Ground state of 4 logarithmic charges on the half-line x > −6 beside 2 fixed charges

4 classical unit charges move on the half-line x > −6, with the pair energy −ln|x − x′|. Each also has the energy U(x) = (1/2)x − (1/2) ln|x + 6| − 3 ln|x|, from a uniform field, a charge 1/2 fixed at −6 and a charge 3 fixed at 0. Find the lowest energy E₀, and how many charges lie on each side of 0.

Bounds, including the cost of any other n, are rounded outwards (lower ones down, upper ones up). Gaps come from the printed bounds.

With the order fixed, and the number n of charges left of 0, every term is convex, so the energy lies above its tangent plane and a stationary point is that sector's minimum. Following Stieltjes, let y = Π(x − x_i). The force on x_i from the other mobile charges is y″/(2y′), and must equal U′ = 1/2 − (1/2)/(x + 6) − 3/x. So (x² + 6x)y″ + (−x² + x + 36)y′ vanishes at all 4 zeros of y, and is a multiple of y. The leading power fixes the factor as −4x + λ, with λ still free.

Moving −4xy to the left leaves a tridiagonal eigenvalue problem for λ:
1 ↦ 4x
x ↦ 3x² + x + 36
x² ↦ 2x³ + 4x² + 84x
x³ ↦ x⁴ + 9x³ + 144x²
x⁴ ↦ 16x⁴ + 216x³
The leading minors of λ minus this matrix, by the three-term recursion, are
λ
λ² − λ − 144
λ³ − 5λ² − 392λ + 576
λ⁴ − 14λ³ − 635λ² + 4392λ + 36288
λ⁵ − 30λ⁴ − 627λ³ + 15632λ² + 50688λ − 705024

The last has 5 real roots. Each gives a y with a different n, as isolating its zeros in interval arithmetic shows, so every sector is covered. Σx and E use the unrounded zeros.
λ | Σx | zeros | n | E, at least
−22.257 | 38.257 | 3.168, 6.452, 10.993, 17.643 | 0 | −22.8357
−7.764 | 23.764 | −5.6, 4.53, 9.092, 15.742 | 1 | −30.2182
6.031 | 9.969 | −5.758, −4.661, 6.798, 13.59 | 2 | −33.505664
19.766 | −3.766 | −5.825, −5.072, −3.665, 10.796 | 3 | −33.0748
34.224 | −18.224 | −5.865, −5.29, −4.265, −2.804 | 4 | −28.8948
Each sector attains its E, so −33.505664 ≤ E₀ ≤ −33.505663, with n = 2. Any other n costs at least 0.43 more. For n = 2, y ≈ x⁴ − 9.969x³ − 93.20x² + 415.4x + 2480.

Cluster bounds, for comparison. Averaging over all subsets of m charges, E is 12/(m(m − 1)) times the mean energy of a subset in the weaker field tU, with t = (m − 1)/3. The same equation gives a subset's minimum. The last column is the gap per pair, relative to the unit coupling.
m | t | best positions | minimum | factor | lower bound | gap
2 | 1/3 | −5.591, 10.561 | −6.35087 | 6 | −38.106 | 77%
3 | 2/3 | −5.764, −4.28, 10.739 | −17.47358 | 2 | −34.948 | 24%